From DQ towards DQG, one inequality at a time: HBO⁻, (7e, 6o)

The model geometry is Cs, with these bond lengths in Å: B–O 1.26; B–H 1.29. Angle: H–B–O 127°. H is the Coulomb Hamiltonian of 7 electrons in the 6 natural orbitals of a ²A′ CASSCF/cc-pVTZ solution, with 4 inner orbitals (4 a′) kept full. This finite model is defined by its integrals in double precision, and its lower bounds say nothing about the continuum.

Orbitals (Cs labels; main atomic weights):
1 (a′): in-plane π(B–O); O 2p 77%, B 2p 15%
2 (a′): σ(B–O); O 2p 73%, B 2p 16%
3 (a″): π(B–O); O 2p 76%, B 2p 24%
4 (a′): in-plane π*(B–O); B 2p 45%, B 2s 24%
5 (a″): π*(B–O); B 2p 63%, O 2p 22%, non-valence 15%
6 (a′): σ*(B–O); B 2p 27%, B 2s 23%, O 2p 12%, non-valence 25%

The determinant Φ with occupations |222100⟩ and unpaired spins up lies at −100.1363 hartree. E is H's lowest doublet eigenvalue, in millihartree (mEh) from there, and −E will be called the correlation energy. Starting from the DQ lower bound, how much does each short violated inequality of type G buy?

Energy bounds are rounded outwards (lower ones down, upper ones up). The gaps and percentages that follow come from the printed numbers.

⟨H⟩ is linear in the one- and two-electron density matrices (the moments), so its minimum under conditions that every state obeys is a lower bound, here certified in interval arithmetic. The minimizing moments are called the optimum. With annihilators a, occupations n = a†a and their total N, ⟨B†B⟩ ≥ 0 for any linear combination B of monomials aa (D), a†a† (Q) or a†a (G). With S_z = S = 1/2, the sum rules are ⟨X(N↑ − 4)⟩ = ⟨X(N↓ − 3)⟩ = ⟨XS₊⟩ = 0 for X = 1 or a†a.

Full CI (108 ²A′ functions) gives a state Ψ with the leading weights |222100⟩ 0.964, |220120⟩ 0.013, |211111⟩ 0.0087, |121210⟩ 0.0063, |202102⟩ 0.0037, |112201⟩ 0.0016 and occupations 1.991, 1.981, 1.956, 1.009, 0.044, 0.019. Ψ proves E ≤ −68.91 and is numerically exact, so a lower bound's gap to that is its own slack. DQ gives E ≥ −318.5, a gap of 362% of the correlation energy, and DQG gives E ≥ −70.96 (3.0%, in 0.4 s). Each step below finds a few monomials that expose a violation in the last optimum, imposes the condition on all their combinations (a small block of its matrix), and minimizes again. Progress is given as a share of the way from DQ to DQG. Moments are uncertified, and those of the DQ optimum include the occupations 1.889, 1.857, 1.859, 1.112, 0.142, 0.141.

Step 1. The optimum violates G on orbitals 2 [σ(B–O)], 3 [π(B–O)], 5 [π*(B–O)] and 6 [σ*(B–O)]. Take B₁ = a†₅↑a₃↑, B₂ = a†₃↓a₅↓ and B₃ = a†₂↑a₆↑.
rounded mean of | Ψ | DQ
B₁†B₁ = n₃↑(1−n₅↑) = n₃↑ − n₃↑n₅↑ | 0.976 | 0.929
B₂†B₂ = (1−n₃↓)n₅↓ = n₅↓ − n₃↓n₅↓ | 0.020 | 0.070
B₃†B₃ = (1−n₂↑)n₆↑ = n₆↑ − n₂↑n₆↑ | 0.009 | 0.070
B₁†B₂ = a†₃↑a₅↑a†₃↓a₅↓ = a†₃↑a†₃↓a₅↓a₅↑ | −0.114 | −0.257
B₁†B₃ = a†₃↑a₅↑a†₂↑a₆↑ = −a†₂↑a†₃↑a₆↑a₅↑ | −0.036 | −0.254
B₂†B₃ = a†₅↓a₃↓a†₂↑a₆↑ = −a†₂↑a†₅↓a₆↑a₃↓ | 0.008 | 0.000
For B = B₁ + 2B₂ + 2B₃, the last column gives ⟨B†B⟩ = 0.929 + 4×0.070 + 4×0.070 − 4×0.257 − 4×0.254 + 8×0.000 = −0.555, against 0.556 in Ψ. Then E ≥ −300.3, up by 18.2, and 7.4% of the way.

Step 2. The optimum violates G on orbitals 2 [σ(B–O)], 3 [π(B–O)], 5 [π*(B–O)] and 6 [σ*(B–O)]. Take B₁ = a†₆↓a₂↓, B₂ = a†₃↑a₅↑ and B₃ = a†₂↑a₆↑.
rounded mean of | Ψ | after step 1
B₁†B₁ = n₂↓(1−n₆↓) = n₂↓ − n₂↓n₆↓ | 0.990 | 0.928
B₂†B₂ = (1−n₃↑)n₅↑ = n₅↑ − n₃↑n₅↑ | 0.022 | 0.068
B₃†B₃ = (1−n₂↑)n₆↑ = n₆↑ − n₂↑n₆↑ | 0.009 | 0.067
B₁†B₂ = a†₂↓a₆↓a†₃↑a₅↑ = −a†₂↓a†₃↑a₆↓a₅↑ | −0.053 | −0.267
B₁†B₃ = a†₂↓a₆↓a†₂↑a₆↑ = a†₂↑a†₂↓a₆↓a₆↑ | −0.062 | −0.224
B₂†B₃ = a†₅↑a₃↑a†₂↑a₆↑ = −a†₂↑a†₅↑a₆↑a₃↑ | 0.011 | −0.030
For B = B₁ + 2B₂ + 2B₃, the last column gives ⟨B†B⟩ = 0.928 + 4×0.068 + 4×0.067 − 4×0.267 − 4×0.224 − 8×0.030 = −0.736, against 0.742 in Ψ. Then E ≥ −287.0, up by 13.3, and 13% of the way.

Step 3. The optimum violates G on orbitals 1 [in-plane π(B–O)], 3 [π(B–O)], 4 [in-plane π*(B–O)] and 5 [π*(B–O)]. Take B₁ = a†₄↓a₁↓, B₂ = a†₃↓a₅↓ and B₃ = a†₃↑a₅↑.
rounded mean of | Ψ | after step 2
B₁†B₁ = n₁↓(1−n₄↓) = n₁↓ − n₁↓n₄↓ | 0.991 | 0.878
B₂†B₂ = (1−n₃↓)n₅↓ = n₅↓ − n₃↓n₅↓ | 0.020 | 0.080
B₃†B₃ = (1−n₃↑)n₅↑ = n₅↑ − n₃↑n₅↑ | 0.022 | 0.062
B₁†B₂ = a†₁↓a₄↓a†₃↓a₅↓ = a†₁↓a†₃↓a₅↓a₄↓ | 0.047 | 0.255
B₁†B₃ = a†₁↓a₄↓a†₃↑a₅↑ = a†₁↓a†₃↑a₅↑a₄↓ | 0.063 | 0.275
B₂†B₃ = a†₅↓a₃↓a†₃↑a₅↑ = −a†₃↑a†₅↓a₅↑a₃↓ | 0.007 | 0.000
For B = B₁ − 2B₂ − 2B₃, the last column gives ⟨B†B⟩ = 0.878 + 4×0.080 + 4×0.062 − 4×0.255 − 4×0.275 + 8×0.000 = −0.674, against 0.775 in Ψ. Then E ≥ −273.9, up by 13.1, and 18% of the way.

Step 4. The optimum violates G on orbitals 2 [σ(B–O)], 3 [π(B–O)], 5 [π*(B–O)] and 6 [σ*(B–O)]. Take B₁ = a†₅↓a₃↓, B₂ = a†₂↑a₆↑ and B₃ = a†₂↓a₆↓.
rounded mean of | Ψ | after step 3
B₁†B₁ = n₃↓(1−n₅↓) = n₃↓ − n₃↓n₅↓ | 0.978 | 0.919
B₂†B₂ = (1−n₂↑)n₆↑ = n₆↑ − n₂↑n₆↑ | 0.009 | 0.064
B₃†B₃ = (1−n₂↓)n₆↓ = n₆↓ − n₂↓n₆↓ | 0.009 | 0.064
B₁†B₂ = a†₃↓a₅↓a†₂↑a₆↑ = −a†₂↑a†₃↓a₆↑a₅↓ | −0.053 | −0.273
B₁†B₃ = a†₃↓a₅↓a†₂↓a₆↓ = −a†₂↓a†₃↓a₆↓a₅↓ | −0.037 | −0.240
B₂†B₃ = a†₆↑a₂↑a†₂↓a₆↓ = −a†₂↓a†₆↑a₆↓a₂↑ | 0.005 | 0.000
For B = B₁ + 2B₂ + 2B₃, the last column gives ⟨B†B⟩ = 0.919 + 4×0.064 + 4×0.064 − 4×0.273 − 4×0.240 + 8×0.000 = −0.621, against 0.730 in Ψ. Then E ≥ −258.5, up by 15.4, and 24% of the way.

Step 5. The optimum violates G on orbitals 2 [σ(B–O)], 4 [in-plane π*(B–O)] and 6 [σ*(B–O)]. Take B₁ = a†₂↑a₄↓ and B₂ = a†₆↑a₄↓.
rounded mean of | Ψ | after step 4
B₁†B₁ = (1−n₂↑)n₄↓ = n₄↓ − n₂↑n₄↓ | 0.001 | 0.040
B₂†B₂ = n₄↓(1−n₆↑) = n₄↓ − n₄↓n₆↑ | 0.008 | 0.027
B₁†B₂ = −n₄↓a†₆↑a₂↑ | 0.001 | 0.077
In the last column the cross term's size exceeds the Cauchy–Schwarz limit √(0.040×0.027) = 0.033. For B = B₁ − B₂, ⟨B†B⟩ = 0.040 + 0.027 − 2×0.077 = −0.087, against 0.007 in Ψ. Then E ≥ −255.1, up by 3.4, and 26% of the way.

Step 6. The optimum violates G on orbitals 3 [π(B–O)], 4 [in-plane π*(B–O)] and 5 [π*(B–O)]. Take B₁ = a†₄↑a₃↓ and B₂ = a†₄↑a₅↓.
rounded mean of | Ψ | after step 5
B₁†B₁ = n₃↓(1−n₄↑) = n₃↓ − n₃↓n₄↑ | 0.000 | 0.013
B₂†B₂ = (1−n₄↑)n₅↓ = n₅↓ − n₄↑n₅↓ | 0.000 | 0.006
B₁†B₂ = (1 − n₄↑)a†₃↓a₅↓ | 0.000 | 0.039
In the last column the cross term's size exceeds the Cauchy–Schwarz limit √(0.013×0.006) = 0.009. For B = B₁ − B₂, ⟨B†B⟩ = 0.013 + 0.006 − 2×0.039 = −0.059, against 0.000 in Ψ. Then E ≥ −253.6, up by 1.5, and 26% of the way.

Step 7. The optimum violates G on orbitals 1 [in-plane π(B–O)], 2 [σ(B–O)], 3 [π(B–O)], 4 [in-plane π*(B–O)], 5 [π*(B–O)] and 6 [σ*(B–O)]. Take B₁ = a†₄↓a₁↓, B₂ = a†₃↓a₅↓ and B₃ = a†₂↓a₆↓.
rounded mean of | Ψ | after step 6
B₁†B₁ = n₁↓(1−n₄↓) = n₁↓ − n₁↓n₄↓ | 0.991 | 0.868
B₂†B₂ = (1−n₃↓)n₅↓ = n₅↓ − n₃↓n₅↓ | 0.020 | 0.082
B₃†B₃ = (1−n₂↓)n₆↓ = n₆↓ − n₂↓n₆↓ | 0.009 | 0.058
B₁†B₂ = a†₁↓a₄↓a†₃↓a₅↓ = a†₁↓a†₃↓a₅↓a₄↓ | 0.047 | 0.190
B₁†B₃ = a†₁↓a₄↓a†₂↓a₆↓ = a†₁↓a†₂↓a₆↓a₄↓ | 0.026 | 0.210
B₂†B₃ = a†₅↓a₃↓a†₂↓a₆↓ = −a†₂↓a†₅↓a₆↓a₃↓ | 0.011 | −0.034
For B = B₁ − 2B₂ − 2B₃, the last column gives ⟨B†B⟩ = 0.868 + 4×0.082 + 4×0.058 − 4×0.190 − 4×0.210 − 8×0.034 = −0.444, against 0.903 in Ψ. Then E ≥ −248.3, up by 5.3, and 28% of the way.

Step 8. The optimum violates G on orbitals 1 [in-plane π(B–O)], 2 [σ(B–O)], 4 [in-plane π*(B–O)] and 6 [σ*(B–O)]. Take B₁ = a†₆↓a₂↓, B₂ = a†₄↓a₁↓ and B₃ = a†₂↑a₆↑.
rounded mean of | Ψ | after step 7
B₁†B₁ = n₂↓(1−n₆↓) = n₂↓ − n₂↓n₆↓ | 0.990 | 0.932
B₂†B₂ = n₁↓(1−n₄↓) = n₁↓ − n₁↓n₄↓ | 0.991 | 0.857
B₃†B₃ = (1−n₂↑)n₆↑ = n₆↑ − n₂↑n₆↑ | 0.009 | 0.061
B₁†B₂ = a†₂↓a₆↓a†₄↓a₁↓ = −a†₂↓a†₄↓a₆↓a₁↓ | −0.007 | 0.016
B₁†B₃ = a†₂↓a₆↓a†₂↑a₆↑ = a†₂↑a†₂↓a₆↓a₆↑ | −0.062 | −0.187
B₂†B₃ = a†₁↓a₄↓a†₂↑a₆↑ = a†₁↓a†₂↑a₆↑a₄↓ | 0.032 | 0.239
For B = B₁ − B₂ + 4B₃, the last column gives ⟨B†B⟩ = 0.932 + 0.857 + 16×0.061 − 2×0.016 − 8×0.187 − 8×0.239 = −0.675, against 1.387 in Ψ. Then E ≥ −243.5, up by 4.8, and 30% of the way.

Step 9. The optimum violates G on orbitals 2 [σ(B–O)], 4 [in-plane π*(B–O)] and 6 [σ*(B–O)]. Take B₁ = a†₄↑a₂↓ and B₂ = a†₄↑a₆↓.
rounded mean of | Ψ | after step 8
B₁†B₁ = n₂↓(1−n₄↑) = n₂↓ − n₂↓n₄↑ | 0.000 | 0.031
B₂†B₂ = (1−n₄↑)n₆↓ = n₆↓ − n₄↑n₆↓ | 0.000 | −0.009
B₁†B₂ = (1 − n₄↑)a†₂↓a₆↓ | 0.000 | 0.039
The last column's −0.009 for B₂ is already impossible, and the cross term makes it worse. For B = B₁ − B₂, ⟨B†B⟩ = 0.031 − 0.009 − 2×0.039 = −0.056, against 0.000 in Ψ. Then E ≥ −242.7, up by 0.8, and 31% of the way.

Step 10. The optimum violates G on orbitals 3 [π(B–O)], 4 [in-plane π*(B–O)] and 5 [π*(B–O)]. Take B₁ = a†₅↑a₄↓ and B₂ = a†₃↑a₄↓.
rounded mean of | Ψ | after step 9
B₁†B₁ = n₄↓(1−n₅↑) = n₄↓ − n₄↓n₅↑ | 0.004 | 0.069
B₂†B₂ = (1−n₃↑)n₄↓ = n₄↓ − n₃↑n₄↓ | 0.004 | 0.038
B₁†B₂ = −n₄↓a†₃↑a₅↑ | 0.001 | 0.073
In the last column the cross term's size exceeds the Cauchy–Schwarz limit √(0.069×0.038) = 0.051. For B = B₁ − B₂, ⟨B†B⟩ = 0.069 + 0.038 − 2×0.073 = −0.039, against 0.006 in Ψ. Then E ≥ −241.8, up by 0.9, and 31% of the way.

Some later steps, taken in the same way:
step | type | the block's lowest eigenvalue | E ≥ | of the way | gap over −E
15 | G | −0.010 | −233.6 | 34% | 239%
20 | G | −0.012 | −229.2 | 36% | 233%
30 | G | −0.013 | −220.4 | 40% | 220%
40 | G | −0.0067 | −219.3 | 40% | 218%

At step 10, withdrawing the block of step 1, 2, 3, 4, 5, 6, 7, 8, 9 or 10 would cost 22.3, 7.0, 4.3, 25.3, 3.4, 1.4, 4.9, 5.2, 0.7 or 0.9 mEh. After step 40, the whole matrix still has an eigenvalue of −0.40 in G.